Sum-rule bounds on the π polarizability of isobenzofuran

Isobenzofuran, C₈H₆O, has the SMILES c1ccc2cocc2c1, whose order numbers its heavy atoms. It is held planar, with these (y, z) in Å and their images under y → −y: C1 (0.72, −1.87), C3 (−1.44, −0.70), C4 (−0.73, 0.54), C5 (−1.10, 1.86), O6 (0, 2.65). Hydrogens lie on the outer bisectors, with C–H = 1.09 Å. Ĥ is the Coulomb Hamiltonian of 10 π electrons (52 more are frozen) in 9 orbitals: π₁² π₂² π₃² π₄² π₅² of Hartree–Fock (RHF) in 6-31G, and the 4 virtual π combinations closest to the STO-3G space. Its rounded integrals define a finite-basis problem, not the continuum one. Energies are in Eh, with totals counted from E(RHF) = −381.095 Eh. The Fock levels are π₁ −0.643 (58% on O6), π₂ −0.495 (16% each on C1 and C2), π₃ −0.389 (19% each on C3 and C9), π₄ −0.358 (20% each on C1 and C2), π₅ −0.269 (24% each on C5 and C7), π₆ 0.149, π₇ 0.270 (23% each on C1 and C2), π₈ 0.301 (16% each on C3 and C9) and π₉ 0.463 (19% each on C4 and C8). Percentages are uncertified weights of orbitals on atoms and, below, of vectors in excitations i → a of the RHF determinant (only the largest are listed).

ψ is the lowest of 2676 ¹A₁ states (in C₂v). An excited state n, at ω above it, has strength s = |⟨n|Z|ψ⟩|², where Z sums the electrons' coordinates. Bound α_zz = 2Σs/ω, and likewise α_yy, in atomic units, from the sums m_k = Σsωᵏ, which are expectation values in ψ, and a sharp floor under ω. Bounds are rounded outwards. Widths are taken from the printed bounds; other table entries, intermediate steps and diagnostics use unrounded values.

Z takes ψ into 2675 excited ¹A₁ states, as 44% π₄ → π₆ and 38% π₅ → π₇. The lowest (36% π₄ → π₆) has ω ≥ Δ = 0.234. Both ψ and Δ come from an untimed diagonalization, and are then verified. The sums are m₀ = 8.69492, m₁ = 3.52798, m₂ = 1.48372 and m₃ = 0.663070. Putting every ω at Δ gives Unsöld's α_zz ≤ 2m₀/Δ = 17.390/0.234 ≈ 74.4. The mean is a₁ = m₁/m₀ = 0.40575, so by convexity α_zz ≥ 17.390/0.40575 ≈ 42.8. With the variance b₁² = m₂/m₀ − a₁² ≈ 0.00601, the worst case is a 2×2 matrix with elements a₁, b₁ and a* that has one level at Δ. That needs a* = 0.234 + 0.00601/(0.40575 − 0.234) ≈ 0.2690, so α_zz ≤ 17.390/(0.40575 − 0.00601/0.2690) ≈ 45.4. From m₃ the true element is a₂ ≈ 0.7630, and 17.390/(0.40575 − 0.00601/0.7630) ≈ 43.70 is a lower bound again. In general the sums through m_2k fix k Lanczos steps, and α_zz = 2m₀/(a₁ − b₁²/(a₂ − b₂²/…)). As the derivatives of 1/ω alternate in sign, this is too low when cut off after a_k (Gauss), and too high when closed by the a* that puts a pole at Δ (Radau):
k | a_k | b_k | a* | α_zz ≥ | ≤ | width/middle
1 | 0.4058 | 0.07751 | 0.2690 | 42.8 | 45.4 | 5.9%
2 | 0.7630 | 0.2738 | 0.3858 | 43.70 | 44.01 | 0.71%
3 | 0.9465 | 0.4112 | 0.5356 | 43.806 | 43.867 | 0.14%
4 | 1.098 | 0.5602 | 0.7924 | 43.829 | 43.847 | 0.041%
5 | 1.345 | 0.6713 | 1.049 | 43.8371 | 43.8432 | 0.014%

The 5 steps take 35 ms. At k = 2, Gauss puts the rounded strengths 8.336 at 0.390 and 0.359 at 0.779, and Radau 0.397 at 0.234, 8.142 at 0.404 and 0.155 at 0.916. The uncertified spectrum's main lines are 2.04 at 0.364 (21% π₅² → π₆²), 5.57 at 0.395 (34% π₅ → π₇) and 0.241 at 0.470 (28% π₄ → π₈). Radau's pole at Δ gives 7.7% of its bound, but the real level only 1.2% of α_zz. The upper side has 55% of the unrounded slack. The oscillator strengths sum to 2m₁ = 7.06, against 10 active electrons.

Y takes ψ into 2616 excited ¹B₂ states, as 39% π₅ → π₆, 30% π₃ → π₈ and 14% π₄ → π₇. The lowest (60% π₅ → π₆) has ω ≥ Δ = 0.279. Here m₀ = 4.919, so α_yy ≤ 9.837/0.279 ≈ 35.3, and then:
k | a_k | b_k | a* | α_yy ≥ | ≤ | width/middle
1 | 0.4260 | 0.1184 | 0.3744 | 23.0 | 25.4 | 9.9%
2 | 0.5800 | 0.3364 | 0.8293 | 24.48 | 24.95 | 1.9%
3 | 1.070 | 0.4099 | 0.9773 | 24.816 | 24.899 | 0.33%
4 | 1.320 | 0.4623 | 0.9027 | 24.873 | 24.889 | 0.064%

By each table's last row, the difference α_zz − α_yy lies in [18.9481, 18.9702], and its sign is settled at k = 1. At a frequency ν < 0.234, 2/ω becomes 1/(ω − ν) + 1/(ω + ν). At k = 5, the ν² coefficient of α_zz lies in [291.1, 292.4], and α_zz(ν) in:
ν | k = 1 | k = 2 | k = 5
0.07 | [44.1, 47.5] | [45.14, 45.59] | [45.314, 45.328]
0.14 | [48.6, 56.1] | [50.0, 51.4] | [50.449, 50.535]
0.21 | [58.5, 107.1] | [61.2, 73.0] | [62.4, 64.3]